Raising a lower bound one three-body moment at a time: one N–H σ bond and one N–N π bond of isodiazene with its N1–H4 bond stretched to 1.45 Å

Isodiazene (H₂N₂, SMILES [NH2+]=[N-], with its heavy atoms numbered from the left), with its N1–H4 bond stretched from 1.06 to 1.45 Å. Bond lengths in Å: N1–N2 1.19. We keep 4 electrons in 4 localized RHF/6-31G orbitals, and freeze the other 12. Filled in the mean field: 1 = σ(N1–H4), 2 = π(N1–N2). Empty: 3 = π*(N1–N2), 4 = σ*(N1–H4).

Let a_p and b_p remove an up and a down electron from orbital p, and E_pq = a_p†a_q + b_p†b_q. Then H = Σ h_pq E_pq + ½ Σ (pq|rs) (E_pq E_rs − δ_qr E_ps) is defined by these rounded integrals, with h_pq = h_qp and (pq|rs) = (qp|rs) = (rs|pq). Any others are set to zero. That can drop small repulsion integrals, apart from their mean field, which we add to h. With that and the rounding, this H is only a model of the active space. Energies are in millihartree.
h11 = −2094, h22 = −1992, h33 = −1382, h44 = −1534, h14 = −302, h23 = −262
(11|11) = 591, (11|22) = 447, (11|33) = 364, (11|44) = 548, (22|22) = 564, (22|33) = 514, (22|44) = 425, (33|33) = 626, (33|44) = 375, (44|44) = 554
(12|12) = 25, (13|13) = 12, (14|14) = 163, (23|23) = 145, (24|24) = 15, (34|34) = 12
(11|14) = 57, (11|23) = 104, (22|14) = 131, (22|23) = 71, (33|14) = 96, (33|23) = −69, (44|14) = 17, (44|23) = 76
(12|13) = 17, (12|24) = 17, (12|34) = 13, (13|24) = 12, (13|34) = 9, (14|23) = 50, (24|34) = 9

E₀ is the lowest energy of this finite-basis H for N↑ = 2 up and N↓ = 2 down electrons. Write u_p = a_p†a_p and d_p = b_p†b_p for the occupations. ⟨H⟩ is linear in the moments, the expectation values of normal-ordered products, which make up the reduced density matrices (RDMs). As H is real, we can take the state to be real, so that a product and its adjoint have the same moment. We also average every state over exchanging up and down, so that ⟨d1⟩ = ⟨u1⟩ and so on. Minimizing ⟨H⟩ over all values of the moments that meet a chosen set of necessary conditions is a semidefinite program, and gives a lower bound (the variational 2-RDM method, or bootstrap).

The N-representability conditions that we impose are:
- Sum rules: ⟨(N↑ − 2)X⟩ = ⟨(N↓ − 2)X⟩ = 0, where X is 1, a_p†a_q or b_p†b_q.
- Products of occupations have the moments of some probability distribution over determinants. Any other moment has the box bounds ±0.5.
- The square O†O has ⟨O†O⟩ ≥ 0 for every real combination O of the operators in a chosen basis, so that their moment matrix ⟨A†B⟩ is positive semidefinite. It has a block for each way of changing N↑ and N↓, up to exchanging them: a†a (with b†b and 1), a†b, aa, ba, a†a†, a†b†, a and a†. Complete blocks give the P (pair), Q (hole pair) and G (particle–hole) conditions.

This H is small enough to diagonalize, so we do that first. To make a trial state, we take the main kets of the exact lowest state, and optimize and round their amplitudes. This trial state, which we don't normalize, gives an upper bound. In its kets, pq creates the singlet pair a_p†b_q† + a_q†b_p†, and pp creates a_p†b_p†.
ψ = 200|11 22⟩ − 30|11 33⟩ − 30|22 44⟩ − 7|11 23⟩ + 5|33 44⟩ + 4|12 34⟩ − 3|14 23⟩ − |14 33⟩
Its energy is U ≈ −5331.324, and its correlation energy, counted from its first ket, is 52. The orbitals hold 1.95, 1.95, 0.05 and 0.05 electrons. By the gap we mean U minus the lower bound, and by a gain or loss a rise or fall of the lower bound.

Let T be a product that moves one or two electrons, and let Π project on a pattern of occupations of some spin orbitals that T leaves alone, its spectators. The Cauchy–Schwarz inequality gives |⟨ΠT⟩| ≤ √(⟨ΠT†T⟩⟨ΠTT†⟩), which is the condition from a 2×2 moment matrix. For T = a1†a2, say, T†T = u2(1 − u1) and TT† = u1(1 − u2). So the right side has the probabilities of the determinants that ΠT acts on and leads to, and our distribution gives both. With one spectator for a T that moves two electrons, or two for a T that moves one, the left sides for all the patterns share a single new three-body moment z: the average of T times the spectators' occupations. Each confines z to an interval, and if the intervals don't meet, the minimizer is ruled out.

We start with these operators in the basis:
Complete blocks: a†a, a†b
The bound is then −5336.52.

At each step we add one three-body moment with its inequalities. A candidate's conflict is the highest lower end of its intervals minus the lowest upper end, which is never positive in a true state. We work it out for every new moment whose patterns can all occur. Where it is positive, we shortlist the moments with the largest conflicts, the best by a cheap score that uses ψ, and a few at random. We try each candidate by solving again, and keep the best. Those that we show or work through are picked afterwards: the winner, and a random sample of the others. Choices are made before rounding, and ties or very near ties are broken arbitrarily. Gains, losses and computed bounds follow from the rounded gaps, so a very small gain or loss shows as zero. Moments, matrix entries, weights and other diagnostics are each rounded from unrounded values, so they can disagree in the last digits, or show as zero when small. Numbers are computed in floating point unless they are called proved. Proved bounds are rounded outwards, and the windows between them come from the printed numbers, as do percentages. By the minimizer we mean the optimal moments, taken near their analytic centre if they aren't unique.

Step 1. The gap is 5.20. We try 15 candidates, and show 8.
The off-diagonal moments that lower the minimizer's energy most, relative to ψ, are ⟨a1†b1†b4a4⟩ = −0.157 (−0.146 in ψ; coefficient 326 in ⟨H⟩, counting every term with this moment), ⟨a2†b2†b4a4⟩ = −0.11 (0.00 in ψ; coefficient 30 in ⟨H⟩), ⟨a2†b2†b3a3⟩ = −0.156 (−0.146 in ψ; coefficient 290 in ⟨H⟩) and ⟨d2a1†a4⟩ = −0.005 (0.000 in ψ; coefficient 524 in ⟨H⟩).
The minimizer's likeliest determinants, leaving out mirror images, have these probabilities (and in ψ): u1u2d1d2 0.96 (0.95), u1u3d1d3 0.012 (0.021), u3u4d3d4 0.012 (0.0006), u2u4d2d4 0.011 (0.021), u1u2d1d3 0.0011 (0.0012), u2u4d3d4 0.0010 (0.0000), u1u3d2d4 0.0005 (0.0012).
(a) Take T = a1†b2†b1a2 and z = ⟨u4T⟩. The minimizer has ⟨T⟩ = 0.00033 (0.0013 in ψ; coefficient 50 in ⟨H⟩).
For u4 = 1, |z| ≤ √(0.00049 × 0.000000000005) = 0.00000.
For u4 = 0, |⟨T⟩ − z| ≤ √(0 × 0.00049) = 0.00000, so 0.00033 ≤ z ≤ 0.00033.
The conflict is 0.00033, and adding z gains 0.01.
(b) Take T = a1†b4†b2a3 and z = ⟨u2T⟩. The minimizer has ⟨T⟩ = −0.0049 (0.000 in ψ; coefficient 48 in ⟨H⟩).
For u2 = 1, |z| ≤ √(0 × 0.00016) = 0.0000.
For u2 = 0, |⟨T⟩ − z| ≤ √(0.00016 × 0) = 0.0000, so −0.0049 ≤ z ≤ −0.0049.
The conflict is 0.0049, and adding z gains 0.43.
Other candidates:
T | spectators | conflict | gain
a1†b1†b3a3 | u2 | 0.11 | 1.86
a1†b2†b4a3 | u2 | 0.010 | 0.04
a1†b2†b4a3 | d1 | 0.010 | 0.03
a2†b2†b3a3 | u4 | 0.033 | 0.77
a2†b2†b4a4 | u1 | 0.11 | 1.86
a2†b2†b4a4 | u3 | 0.11 | 1.86
We keep T = a1†b1†b3a3 with spectator u2.

Step 2. The gap is 3.34. We try 13 candidates, and show 7.
(a) Take T = a1†b1†b3a2 and z = ⟨d4T⟩. The minimizer has ⟨T⟩ = −0.0089 (0.000 in ψ; coefficient 68 in ⟨H⟩).
For d4 = 1, |z| ≤ √(0.000093 × 0) = 0.0000.
For d4 = 0, |⟨T⟩ − z| ≤ √(0 × 0.0013) = 0.0000, so −0.0089 ≤ z ≤ −0.0089.
The conflict is 0.0089, and adding z gains 0.18.
(b) Take T = a1†b2†b4a3 and z = ⟨d3T⟩. The minimizer has ⟨T⟩ = −0.023 (−0.019 in ψ; coefficient 48 in ⟨H⟩).
For d3 = 1, |z| ≤ √(0.0068 × 0) = 0.000.
For d3 = 0, |⟨T⟩ − z| ≤ √(0.0000065 × 0.95) = 0.002, so −0.025 ≤ z ≤ −0.021.
The conflict is 0.021, and adding z gains 0.11.
Other candidates:
T | spectators | conflict | gain
a1†b1†b3a2 | d2 | 0.0089 | 0.18
a1†b2†b4a3 | u4 | 0.014 | 0.13
a2†b2†b3a3 | u4 | 0.010 | 0.09
a2†b2†b4a4 | u1 | 0.073 | 0.80
a2†b3†b4a4 | u1 | 0.0028 | 0.09
We keep T = a2†b2†b4a4 with spectator u1.

Step 3. The gap is 2.543. We try 14 candidates, and show 8.
(a) Take T = a1†b2†b3a4 and z = ⟨d1T⟩. The minimizer has ⟨T⟩ = −0.0415 (−0.034 in ψ; coefficient 200 in ⟨H⟩).
For d1 = 1, |z| ≤ √(0.000788 × 0.948) = 0.0273.
For d1 = 0, |⟨T⟩ − z| ≤ √(0.0012 × 0.00079) = 0.0010, so −0.0425 ≤ z ≤ −0.0405.
The conflict is 0.0132, and adding z gains 0.193.
(b) Take T = a1†b3†b4a2 and z = ⟨u3T⟩. The minimizer has ⟨T⟩ = −0.0101 (−0.006 in ψ; coefficient 52 in ⟨H⟩).
For u3 = 1, |z| ≤ √(0 × 0.023) = 0.0000.
For u3 = 0, |⟨T⟩ − z| ≤ √(0.023 × 0) = 0.0000, so −0.0101 ≤ z ≤ −0.0101.
The conflict is 0.0101, and adding z gains 0.502.
Other candidates:
T | spectators | conflict | gain
a1†b2†b4a2 | d1 | 0.0011 | 0.073
a1†b2†b4a3 | u2 | 0.021 | 0.298
a1†b2†b4a3 | u4 | 0.021 | 0.298
a1†b3†b4a2 | u4 | 0.010 | 0.502
a1†b3†b4a2 | d1 | 0.010 | 0.502
a3†b4†b3a4 | u2 | 0.00073 | 0.007
We keep T = a1†b3†b4a2 with spectator u3.

Step 4. The gap is 2.041. We try 14 candidates, and show 9.
The minimizer's likeliest determinants, leaving out mirror images, have these probabilities (and in ψ): u1u2d1d2 0.95 (0.95), u2u4d2d4 0.024 (0.021), u1u3d1d3 0.023 (0.021), u1u2d1d3 0.0014 (0.0012), u1u3d2d4 0.0013 (0.0012), u1u4d3d4 0.0006 (0.0000), u1u4d2d3 0.0003 (0.0004).
(a) Take T = a1†b1†b2a2 and z = ⟨u3T⟩. The minimizer has ⟨T⟩ = −0.0096 (0.000 in ψ; coefficient 50 in ⟨H⟩).
For u3 = 1, |z| ≤ √(0.0000022 × 0.023) = 0.0002.
For u3 = 0, |⟨T⟩ − z| ≤ √(0.024 × 0.00000038) = 0.0001, so −0.0097 ≤ z ≤ −0.0095.
The conflict is 0.0093, and adding z gains 0.048.
(b) Take T = a1†b4†b2a2 and z = ⟨u3T⟩. The minimizer has ⟨T⟩ = −0.0035 (0.0000 in ψ; coefficient 68 in ⟨H⟩).
For u3 = 1, |z| ≤ √(0.0000022 × 0) = 0.0000.
For u3 = 0, |⟨T⟩ − z| ≤ √(0 × 0.00062) = 0.0000, so −0.0035 ≤ z ≤ −0.0035.
The conflict is 0.0035, and adding z gains 0.030.
Other candidates:
T | spectators | conflict | gain
a1†b1†b4a4 | u2 | 0.0018 | 0.009
a1†b1†b4a4 | u3 | 0.0018 | 0.009
a1†b3†b2a4 | d1 | 0.0019 | 0.006
a2†b3†b4a4 | u3 | 0.0036 | 0.020
a1†b4†b2a2 | d1 | 0.0034 | 0.034
a1†b4†b2a2 | d3 | 0.0034 | 0.034
a1†b4†b3a2 | d1 | 0.0015 | 0.042
We keep T = a1†b1†b2a2 with spectator u3.

Step 5. The gap is 1.993. We try 15 candidates, and show 9.
(a) Take T = a1†b1†b3a2 and z = ⟨d2T⟩. The minimizer has ⟨T⟩ = −0.0045 (0.000 in ψ; coefficient 68 in ⟨H⟩).
For d2 = 1, |z| ≤ √(0.000028 × 0.0013) = 0.0002.
For d2 = 0, |⟨T⟩ − z| ≤ √(0.00011 × 0.00014) = 0.0001, so −0.0046 ≤ z ≤ −0.0044.
The conflict is 0.0042, and adding z gains 0.089.
(b) Take T = a1†b4†b3a2 and z = ⟨d1T⟩. The minimizer has ⟨T⟩ = −0.00178 (0.0000 in ψ; coefficient 52 in ⟨H⟩).
For d1 = 1, |z| ≤ √(0.00121 × 0.000143) = 0.00042.
For d1 = 0, |⟨T⟩ − z| ≤ √(0.000028 × 0.00121) = 0.00018, so −0.00196 ≤ z ≤ −0.00160.
The conflict is 0.00118, and adding z gains 0.040.
Other candidates:
T | spectators | conflict | gain
a1†a3†a4a2 | d4 | 0.00075 | 0.005
a1†b1†b3a2 | u3 | 0.0041 | 0.092
a1†b1†b3a2 | d4 | 0.0042 | 0.089
a1†b2†b1a3 | d3 | 0.00064 | 0.002
a1†b2†b3a4 | d4 | 0.0026 | 0.002
a1†b4†b2a2 | u3 | 0.0055 | 0.114
a1†b4†b2a2 | d1 | 0.0054 | 0.118
We keep T = a1†b4†b2a2 with spectator d1.

Step 6. The gap is 1.875. We try 14 candidates, and show 9.
(a) Take T = a1†b2†b3a4 and z = ⟨u2T⟩. The minimizer has ⟨T⟩ = −0.0384 (−0.034 in ψ; coefficient 200 in ⟨H⟩).
For u2 = 1, |z| ≤ √(0.001247 × 0.945) = 0.0343.
For u2 = 0, |⟨T⟩ − z| ≤ √(0.00069 × 0.0029) = 0.0014, so −0.0398 ≤ z ≤ −0.0370.
The conflict is 0.0027, and adding z gains 0.001.
(b) Take T = a1†b2†b3a4 and z = ⟨d1T⟩. The minimizer has ⟨T⟩ = −0.0384 (−0.034 in ψ; coefficient 200 in ⟨H⟩).
For d1 = 1, |z| ≤ √(0.001247 × 0.947) = 0.0344.
For d1 = 0, |⟨T⟩ − z| ≤ √(0.00069 × 0.0016) = 0.0011, so −0.0395 ≤ z ≤ −0.0373.
The conflict is 0.0029, and adding z gains 0.003.
Other candidates:
T | spectators | conflict | gain
a1†a2†a4a3 | d2 | 0.0077 | 0.001
a1†b1†b3a2 | u3 | 0.0030 | 0.056
a1†b2†b3a4 | u3 | 0.0027 | 0.001
a1†b2†b3a4 | d4 | 0.0030 | 0.003
a1†b2†b4a3 | u4 | 0.00094 | 0.001
a1†b3†b2a4 | d1 | 0.0023 | 0.004
a1†b3†b2a4 | d4 | 0.0023 | 0.004
We keep T = a1†b1†b3a2 with spectator u3.

Step 7. The gap is 1.819. We try 15 candidates, and show 10.
The minimizer's likeliest determinants, leaving out mirror images, have these probabilities (and in ψ): u1u2d1d2 0.94 (0.95), u2u4d2d4 0.023 (0.021), u1u3d1d3 0.022 (0.021), u1u2d1d3 0.0018 (0.0012), u1u3d2d4 0.0010 (0.0012), u1u2d2d4 0.0006 (0.0000), u1u4d3d4 0.0006 (0.0000).
(a) Take T = a1†b1†b4a4 and z = ⟨u2T⟩. The minimizer has ⟨T⟩ = −0.15230 (−0.146 in ψ; coefficient 326 in ⟨H⟩).
For u2 = 1, |z| ≤ √(0.02283 × 0.9464) = 0.14699.
For u2 = 0, |⟨T⟩ − z| ≤ √(0.000596 × 0.02431) = 0.00381, so −0.15611 ≤ z ≤ −0.14849.
The conflict is 0.00150, and adding z gains 0.020.
(b) Take T = a1†b2†b3a4 and z = ⟨d1T⟩. The minimizer has ⟨T⟩ = −0.0389 (−0.034 in ψ; coefficient 200 in ⟨H⟩).
For d1 = 1, |z| ≤ √(0.001006 × 0.946) = 0.0308.
For d1 = 0, |⟨T⟩ − z| ≤ √(0.00060 × 0.0016) = 0.0010, so −0.0399 ≤ z ≤ −0.0379.
The conflict is 0.0071, and adding z gains 0.006.
Other candidates:
T | spectators | conflict | gain
a1†a2†a4a3 | d4 | 0.0088 | 0.002
a1†b2†b3a4 | u2 | 0.0067 | 0.005
a1†b2†b3a4 | u3 | 0.0067 | 0.005
a2†b2†b3a3 | u4 | 0.0010 | 0.011
a1†b3†b2a4 | d1 | 0.0014 | 0.001
a3†b3†b4a4 | u2 | 0.0027 | 0.003
a1†b4†b1a4 | u3 | 0.00026 | 0.001
a1†b4†b3a2 | d1 | 0.00070 | 0.017
We keep T = a1†b1†b4a4 with spectator u2.

Step 8. The gap is 1.799. We try 14 candidates, and show 10.
(a) Take T = a1†a3†a4a2 and z = ⟨d4T⟩. The minimizer has ⟨T⟩ = −0.01204 (−0.0100 in ψ; coefficient −148 in ⟨H⟩).
For d4 = 1, |z| ≤ √(0.02316 × 0.001227) = 0.00533.
For d4 = 0, |⟨T⟩ − z| ≤ √(0.001333 × 0.02442) = 0.00571, so −0.01775 ≤ z ≤ −0.00633.
The conflict is 0.00100, and adding z gains 0.008.
(b) Take T = a1†b2†b3a4 and z = ⟨d1T⟩. The minimizer has ⟨T⟩ = −0.0390 (−0.034 in ψ; coefficient 200 in ⟨H⟩).
For d1 = 1, |z| ≤ √(0.000930 × 0.947) = 0.0297.
For d1 = 0, |⟨T⟩ − z| ≤ √(0.00073 × 0.0013) = 0.0010, so −0.0400 ≤ z ≤ −0.0380.
The conflict is 0.0083, and adding z gains 0.045.
Other candidates:
T | spectators | conflict | gain
a2†a3 | d2, d3 | 0.00026 | 0.021
a1†a3†a4a2 | d1 | 0.0017 | 0.036
a1†b2†b3a4 | u3 | 0.0078 | 0.007
a1†b2†b3a4 | d4 | 0.0084 | 0.045
a1†b2†b4a3 | u2 | 0.0043 | 0.013
a1†b2†b4a3 | u4 | 0.0043 | 0.013
a1†b3†b2a4 | d1 | 0.0021 | 0.001
a1†b3†b2a4 | d4 | 0.0021 | 0.001
We keep T = a1†b2†b3a4 with spectator d1.

Step 9. The gap is 1.754. We try 13 candidates, and show 10.
(a) Take T = a1†a3†a4a2 and z = ⟨d1T⟩. The minimizer has ⟨T⟩ = −0.01185 (−0.0100 in ψ; coefficient −148 in ⟨H⟩).
For d1 = 1, |z| ≤ √(0.000962 × 0.02404) = 0.00481.
For d1 = 0, |⟨T⟩ − z| ≤ √(0.02345 × 0.001511) = 0.00595, so −0.01780 ≤ z ≤ −0.00590.
The conflict is 0.00109, and adding z gains 0.003.
(b) Take T = a1†b2†b4a3 and z = ⟨u2T⟩. The minimizer has ⟨T⟩ = −0.0214 (−0.0195 in ψ; coefficient 48 in ⟨H⟩).
For u2 = 1, |z| ≤ √(0.000295 × 0.946) = 0.0167.
For u2 = 0, |⟨T⟩ − z| ≤ √(0.00070 × 0.00029) = 0.0005, so −0.0219 ≤ z ≤ −0.0209.
The conflict is 0.0042, and adding z gains 0.027.
Other candidates:
T | spectators | conflict | gain
a1†a4 | d1, d2 | 0.0021 | 0.000
a1†a4 | d2, d4 | 0.0020 | 0.000
a1†a4 | d3, d4 | 0.0021 | 0.000
a1†b2†b3a4 | u2 | 0.0065 | 0.003
a1†b2†b4a3 | u4 | 0.0043 | 0.027
a1†b3†b2a4 | d1 | 0.0018 | 0.004
a1†b3†b2a4 | d4 | 0.0018 | 0.004
a1†b4†b3a3 | u4 | 0.0014 | 0.002
We keep T = a1†b2†b4a3 with spectator u2.

With 9 three-body moments, the bound is −5333.051 and the gap is 1.727. We stop here, because our limited search finds no candidate that gains much, though a wider one might. This is what each of the earlier moments is now worth:
T | spectators | gain when added | loss if removed now
a1†b1†b3a3 | u2 | 1.86 | 0.578
a2†b2†b4a4 | u1 | 0.80 | 0.710
a1†b3†b4a2 | u3 | 0.502 | 0.105
a1†b1†b2a2 | u3 | 0.048 | 0.214
a1†b4†b2a2 | d1 | 0.118 | 0.108
a1†b1†b3a2 | u3 | 0.056 | 0.088
a1†b1†b4a4 | u2 | 0.020 | 0.081
a1†b2†b3a4 | d1 | 0.045 | 0.059
Adding all the 231 other such moments whose patterns can all occur would leave a gap of 1.592.
For comparison, complete P, Q and G conditions with our distribution over determinants but none of these inequalities would leave a gap of 1.897. Adding the T1 and T2 conditions as well, ⟨O†O + OO†⟩ ≥ 0 for every cubic O, would leave 0.320.

The sum-of-squares certificate for the conditions that we chose, rounded to rational numbers and verified in exact arithmetic, proves E₀ ≥ −5333.051.

With the trial state, we have proved −5333.051 ≤ E₀ ≤ −5331.323, a window of 1.728, or 3.3% of ψ's correlation energy. Our earlier diagonalization gave E₀ ≈ −5331.560, so the lower bound is off by 1.491 and the upper by 0.237.